A Landau-level droplet of seven spin-polarized fermions at L = 51 with dipolar repulsion: bounds from smaller clusters

Seven spin-polarized fermions in the plane are restricted to one Landau level, with orbitals of angular momentum 0, 1, 2, … and total angular momentum L = 51, which leaves 1,824 states. A pair of relative angular momentum m (odd) has the energy V_m = 2(2m − 3)!!/(2m)!!, which is 1/r³ in the lowest level, scaled. Bound the least interaction energy E.

Bounds are rounded outwards (lower ones down, upper ones up), the certificate's constant down, and the first term of each S(x) up. Gaps come from the printed numbers.

The energy is Σ V_m n_m, where n_m ≥ 0 is the mean number of pairs with that m, so conditions on the n_m bound it from below. The m of the 21 pairs sum to 7/2 times the part of L that isn't in the centre of mass, so Σ m n_m ≤ 7·51/2 = 178.5, a mean m ≤ 17/2. The optimum, on the convex hull of V_m, is n₇ = 5.25 and n₉ = 15.75, with V₇ = 33/1024 and V₉ = 715/32768, so E ≥ 5.25·(33/1024) + 15.75·(715/32768) → 0.51.

The guiding-centre structure factor at wave number √x is a mean square. Averaged over directions, that says S(x) = 3.5 exp(x/2) + Σ n_m L_m(x) ≥ 0, with Laguerre's L_m. With the first term rounded up, that optimum has S(0.4) ≈ 4.28 + 5.25·(−0.458) + 15.75·(−0.492) ≈ −5.9. Imposing it at 19 points up to x = 5 gives 1.04, at n₃ ≈ 3.07, n₅ ≈ 10.94, n₁₅ ≈ 2.07 and n₁₇ ≈ 4.91 (rounded afterwards). The rounded certificate is V_m ≥ 0.1846 − 0.01187 m + 0.1566 L_m(0.5) + 0.001729 L_m(1) for m = 1, 3, …, 51, so E ≥ 21·0.1846 − 0.01187·178.5 − 0.1566·4.5 − 0.001729·5.78 ≥ 1.04.

Clusters give another bound. Let e_k(M) be the least energy of k particles with angular momentum M. Any k of the seven have the same energy per pair as the whole, and a mean internal M ≤ 51(k − 1)/6, so the lower convex hull of e_k over all M ≤ 51 bounds that energy. Only M near the mean are listed, but the hull also takes in the others, bounded by diagonalization or by the hull for k − 1.
k = 3, mean M ≤ 17: for M = 12 to 22, e₃ ≥ 0.1508, 0.1508, 0.1508, 0.1009, 0.1009, 0.1009, 0.0739, 0.0739, 0.0739, 0.0571, 0.0571. The hull rests on M = 15 and 18, so E ≥ (21/3)·[(1/3)·0.1009 + (2/3)·0.0739] ≥ 0.58.
k = 4, mean M ≤ 51/2: for M = 21 to 30, e₄ ≥ 0.3708, 0.2854, 0.2854, 0.2782, 0.2782, 0.2098, 0.2098, 0.2064, 0.2064, 0.1618. The hull rests on M = 22 and 26, so E ≥ (21/6)·[(1/8)·0.2854 + (7/8)·0.2098] ≥ 0.76.

From above, the best single configuration, in the orbitals 0, 6, 7, 8, 9, 10, 11, has n₁, n₃, …, n₁₅ ≈ 2.08, 3.96, 3.79, 2.03, 1.34, 1.40, 1.78, 1.85 and, from all its unrounded n_m, E ≤ 2.97. Diagonalization gives 0.77, 5.60, 3.55, 1.97, 1.69, 1.65, 1.56, 1.37 and E ≤ 1.84.
bound | largest matrix | E ≥ | gap/1.84 | time
pairs | 1 | 0.51 | 72% | –
pairs and S(x) | 1 | 1.04 | 43% | 20 ms
k = 3 | 40 | 0.58 | 68% | 20 ms
k = 4 | 297 | 0.76 | 59% | 0.1 s

For L = 48 to 53, the best of these methods, rerun at each L, put E in [1.16, 2.51], [1.12, 2.30], [1.08, 2.30], [1.04, 1.84], [1.00, 1.84], [0.96, 1.84].